Proving Temple's hypothesis for ¹A₁, ³A₁ and ³B₂ in LiH₅⁶⁺ (triangle with its midpoints, R = 1.5 bohr)

Two electrons move in the continuum around fixed nuclei: H(1), H(2) and H(3) form an equilateral triangle of side 2R, and Li, H(4) and H(5) are the midpoints of the sides opposite them, in that order, where R = 1.5. In atomic units Ĥ = h₁ + h₂ + 1/r₁₂, with h = −∇²/2 − 1/r_H(1) − 1/r_H(2) − 1/r_H(3) − 3/r_Li − 1/r_H(4) − 1/r_H(5). Energies omit the nuclear repulsion, 5·1/1.5 + 4·3/1.5 + 2·1/2.598 + 3/2.598 + 3·1/3 ≈ 14.258. The point group is C2v, with H(1) at (0, 0, 1.95), H(2) at (0, 1.50, −0.65), Li at (0, 0, −0.65) and H(4) at (0, −0.75, 0.65) and the others placed by symmetry. In each of the sectors ¹A₁ (totally symmetric), ³A₁ and ³B₂ (transforming like y), the levels are E₀ ≤ E₁ ≤ …, with each multiplet counted once. How much repulsion must a bound on E₁ keep for Temple's inequality to bound E₀?

Bounds are rounded outwards (lower ones and ρ down, upper ones up). Gaps and widths come from the printed numbers, and the gaps are rounded up.

For a normalized ψ of K symmetrized correlated Gaussians, λ = ⟨Ĥ⟩ is an upper bound and r = (Ĥ − λ)ψ is the residual. If λ < ρ ≤ E₁, then (Ĥ − E₀)(Ĥ − ρ) ≥ 0, which gives Temple's E₀ ≥ λ − ‖r‖²/(ρ − λ). Even with half its kinetic energy, h is certified to stay above −14. So with T the electrons' kinetic energy and any s > 0, Ĥ + c ≥ (T + s)/2 for c = 28 + s/2. Dividing the product by Ĥ + c discounts the residual's short wavelengths, and gives the weighted bound E₀ ≥ λ − μ(ρ + c)/(ρ − λ) for a certified μ ≥ 2⟨r|(T + s)⁻¹|r⟩. Both norms are rounded up far enough to cover the rounding of λ.

The states of h below −1.48 are counted by the eigenvalues above 1 of its Birman–Schwinger kernel. Expanding that in 1710 Sturmians, with a bound on the rest, shows that eigenvalue number 29 is at most 0.979, so there are only 28: 12×a₁ + 7×b₂ + 6×b₁ + 3×a₂. Gaussian orbitals |i⟩ approximate those, and 3×b₁ + 6×a₁ + 3×b₂ + a₂ more, marked °, allow for correlation. Bounds on their residuals prove h ≥ Σ eᵢ|i⟩⟨i| − 1.48(1 − P), where P projects on all 41. These are the main ones used below, with their radius about the centre of charge, their mean inverse distance from each kind of centre (which shows where they sit) and their e:

orbital | √⟨r²⟩ | ⟨1/r_H(1)⟩ | ⟨1/r_H(2)⟩ | ⟨1/r_Li⟩ | ⟨1/r_H(4)⟩ | e
1a₁ | 0.836 | 0.39 | 0.67 | 2.96 | 0.69 | −7.580
2a₁ | 1.21 | 0.69 | 0.54 | 0.91 | 1.11 | −4.758
1b₂ | 1.41 | 0.43 | 0.81 | 0.85 | 0.80 | −4.419
3a₁ | 1.8 | 0.39 | 0.85 | 0.86 | 0.55 | −3.675
4a₁ | 1.9 | 1.02 | 0.45 | 0.68 | 0.67 | −3.310
2b₂ | 1.7 | 0.53 | 0.63 | 0.65 | 0.88 | −3.232
5a₁ | 2.0 | 0.46 | 0.56 | 0.70 | 0.52 | −2.774
3b₂ | 2.4 | 0.35 | 0.58 | 0.61 | 0.52 | −2.473
7a₁ | 2.2 | 0.66 | 0.50 | 0.55 | 0.60 | −2.269
4b₂ | 2.4 | 0.46 | 0.51 | 0.50 | 0.48 | −2.093
8a₁ | 3.1 | 0.26 | 0.44 | 0.51 | 0.36 | −1.997
5b₂ | 3.1 | 0.36 | 0.38 | 0.42 | 0.48 | −1.840
8b₂° | 2.1 | 0.44 | 0.60 | 0.87 | 0.68 | −1.104
14a₁° | 2.4 | 0.37 | 0.60 | 1.10 | 0.58 | −1.009
9b₂° | 2.4 | 0.47 | 0.51 | 0.75 | 1.05 | −0.865
18a₁° | 2.2 | 0.41 | 0.57 | 2.21 | 0.61 | −0.532

Without repulsion a configuration has its bare energy, the sum of its e. A state with an electron outside P is only known to lie above −7.580 − 1.48 = −9.060, a ceiling on every bound from these orbitals. Bazley's projection restores part of the repulsion: by Cauchy–Schwarz, 1/r₁₂ is at least the operator that is (Q r₁₂ Q)⁻¹ on a set Q of configurations and 0 elsewhere, so that replacement lowers every level. A bound is set either by an eigenvalue of the matrix inside Q or by something left outside. Q starts from the lowest two configurations. Each later step adds the lowest one outside if that holds the bound down, and otherwise the one that gains most at that step. The first few give a certificate: with their bare energies D on a diagonal and a rounded matrix M ≥ Q r₁₂ Q, completing squares in D + M⁻¹ − x leaves as many negative ones as there are eigenvalues below x. That is done with the exact M⁻¹ and shown rounded, without terms under 0.0005, and rounding M and x can leave it a little below the table's row for the same configurations. The conclusions use each table's last row, and not these short certificates. Each table also shows how far below λ the two bounds on E₀ fall with that ρ, rounded up.

¹A₁ has 18·19/2 (a₁⊗a₁) + 10·11/2 (b₂⊗b₂) + 9·10/2 (b₁⊗b₁) + 4·5/2 (a₂⊗a₂) = 281 configurations. With K = 256 (81 s), λ = −13.4698905, ‖r‖² = 0.322, s = 5, c = 30.5 and μ = 2.95×10⁻⁶.

added to Q | its bare energy | ρ set by | ρ | ρ − λ | Temple gap | weighted gap
nothing |  | 1a₁ 2a₁ | −12.338 | 1.1318905 | 0.285 | 0.0000474
(1a₁)² | −7.580 − 7.580 = −15.160 | 1a₁ 2a₁ | −12.338 | 1.1318905 | 0.285 | 0.0000474
1a₁ 2a₁ | −7.580 − 4.758 = −12.338 | Q's matrix | −11.634 | 1.8358905 | 0.176 | 0.0000304
1a₁ 4a₁ | −7.580 − 3.310 = −10.890 | Q's matrix | −11.609 | 1.8608905 | 0.174 | 0.0000300
1a₁ 7a₁ | −7.580 − 2.269 = −9.849 | Q's matrix | −11.603 | 1.8668905 | 0.173 | 0.0000299
1a₁ 5a₁ | −7.580 − 2.774 = −10.354 | Q's matrix | −11.597 | 1.8728905 | 0.172 | 0.0000298
1a₁ 18a₁° | −7.580 − 0.532 = −8.112 | Q's matrix | −11.591 | 1.8788905 | 0.172 | 0.0000297
all 281 |  | Q's matrix | −11.528 | 1.9418905 | 0.166 | 0.0000289

Dropping the repulsion already gives ρ > λ. For the first three, with x = −11.611:

rows of M | rows of M⁻¹, to four decimals | diagonal of D + M⁻¹ − x
0.742  −0.180  0.020 | 1.3892  0.1736  0.0214 | −2.1598
−0.180  1.491  −0.410 | 0.1736  0.7320  0.1466 | 0.0050
0.020  −0.410  2.024 | 0.0214  0.1466  0.5235 | 1.2445

The quadratic form is about −2.160(v₁ − 0.080v₂ − 0.010v₃)² + 1.245(v₃ + 0.119v₂)² + 0.0012v₂². Outside Q nothing is below 1a₁ 3a₁ at −11.255, so E₁ ≥ −11.611, against the table's −11.609.

³A₁ has 18·17/2 (a₁⊗a₁) + 10·9/2 (b₂⊗b₂) + 9·8/2 (b₁⊗b₁) + 4·3/2 (a₂⊗a₂) = 240 configurations. With K = 256 (73 s), λ = −11.647137, ‖r‖² = 0.378, s = 5, c = 30.5 and μ = 1.53×10⁻⁵.

added to Q | its bare energy | ρ set by | ρ | ρ − λ | Temple gap | weighted gap
nothing |  | 1a₁ 3a₁ | −11.255 | 0.392137 | 0.964 | 0.000751
1a₁ 2a₁ | −7.580 − 4.758 = −12.338 | 1a₁ 3a₁ | −11.255 | 0.392137 | 0.964 | 0.000751
1a₁ 3a₁ | −7.580 − 3.675 = −11.255 | 1a₁ 4a₁ | −10.890 | 0.757137 | 0.500 | 0.000397
1a₁ 4a₁ | −7.580 − 3.310 = −10.890 | Q's matrix | −10.662 | 0.985137 | 0.384 | 0.000309
1a₁ 8a₁ | −7.580 − 1.997 = −9.577 | Q's matrix | −10.650 | 0.997137 | 0.380 | 0.000305
1a₁ 14a₁° | −7.580 − 1.009 = −8.589 | Q's matrix | −10.641 | 1.006137 | 0.376 | 0.000302
1a₁ 18a₁° | −7.580 − 0.532 = −8.112 | Q's matrix | −10.638 | 1.009137 | 0.375 | 0.000302
all 240 |  | Q's matrix | −10.615 | 1.032137 | 0.367 | 0.000295

Dropping the repulsion already gives ρ > λ. For the first three, with x = −10.663:

rows of M | rows of M⁻¹, to four decimals | diagonal of D + M⁻¹ − x
1.601  −0.014  −0.344 | 0.6477  −0.0043  0.1075 | −1.0273
−0.014  1.678  0.151 | −0.0043  0.5999  −0.0443 | 0.0079
−0.344  0.151  2.079 | 0.1075  −0.0443  0.5020 | 0.2750

The quadratic form is about −1.027(v₁ + 0.004v₂ − 0.105v₃)² + 0.286(v₃ − 0.156v₂)² + 0.0009v₂². Outside Q nothing is below 1a₁ 5a₁ at −10.354, so E₁ ≥ −10.663, against the table's −10.662.

³B₂ has 18·10 (a₁⊗b₂) + 9·4 (b₁⊗a₂) = 216 configurations. With K = 256 (78 s), λ = −11.261577, ‖r‖² = 0.352, s = 10, c = 33 and μ = 1.27×10⁻⁵.

added to Q | its bare energy | ρ set by | ρ | ρ − λ | Temple gap | weighted gap
nothing |  | 1a₁ 2b₂ | −10.812 | 0.449577 | 0.783 | 0.000627
1a₁ 1b₂ | −7.580 − 4.419 = −11.999 | 1a₁ 2b₂ | −10.812 | 0.449577 | 0.783 | 0.000627
1a₁ 2b₂ | −7.580 − 3.232 = −10.812 | Q's matrix | −10.263 | 0.998577 | 0.353 | 0.000290
1a₁ 5b₂ | −7.580 − 1.840 = −9.420 | Q's matrix | −10.253 | 1.008577 | 0.350 | 0.000287
1a₁ 9b₂° | −7.580 − 0.865 = −8.445 | Q's matrix | −10.245 | 1.016577 | 0.347 | 0.000285
1a₁ 4b₂ | −7.580 − 2.093 = −9.673 | Q's matrix | −10.242 | 1.019577 | 0.346 | 0.000284
1a₁ 8b₂° | −7.580 − 1.104 = −8.684 | Q's matrix | −10.237 | 1.024577 | 0.344 | 0.000283
all 216 |  | Q's matrix | −10.218 | 1.043577 | 0.338 | 0.000278

Dropping the repulsion already gives ρ > λ. For the first three, with x = −10.254:

rows of M | rows of M⁻¹, to four decimals | diagonal of D + M⁻¹ − x
1.514  −0.128  −0.047 | 0.6652  0.0496  0.0163 | −1.0798
−0.128  1.840  −0.372 | 0.0496  0.5609  0.0693 | 0.0029
−0.047  −0.372  3.044 | 0.0163  0.0693  0.3372 | 1.1712

The quadratic form is about 1.171(v₃ + 0.014v₁ + 0.059v₂)² − 1.080(v₁ − 0.045v₂)² + 0.0010v₂². Outside Q nothing is below 1a₁ 3b₂ at −10.053, so E₁ ≥ −10.254, against the table's −10.253.

Below, E₀ is enclosed by λ and the smallest gap. Separate Ritz calculations bound E₁ from above. The width of E₀'s enclosure is given relative to the ionization energy (the ion's ground energy, from a separate trial function, less this level's upper bound: −7.579 + 13.469 = 5.890 for ¹A₁, −7.579 + 11.647 = 4.068 for ³A₁, −7.579 + 11.261 = 3.682 for ³B₂).

sector | leading configurations of E₀ → E₁ (uncertified) | E₀ | width | E₁ | E₁ − E₀
¹A₁ | (1a₁)² (96%) → 1a₁ 2a₁ (93%) | [−13.4699194, −13.4698905] | 0.00049% | [−11.528, −11.487] | [1.941, 1.983]
³A₁ | 1a₁ 2a₁ (98%) → 1a₁ 3a₁ (95%) | [−11.647432, −11.647137] | 0.0073% | [−10.615, −10.599] | [1.032, 1.049]
³B₂ | 1a₁ 1b₂ (98%) → 1a₁ 2b₂ (98%) | [−11.261855, −11.261577] | 0.0076% | [−10.218, −10.204] | [1.043, 1.058]

The second Ritz value of ψ's Gaussians, −11.485 in ¹A₁ and −10.593 in ³A₁, is above E₁ and would be a false ρ. The lowest triplet is ³A₁, as the same methods give ³B₂ ≥ −11.261855, ³B₁ ≥ −10.586 and ³A₂ ≥ −9.683.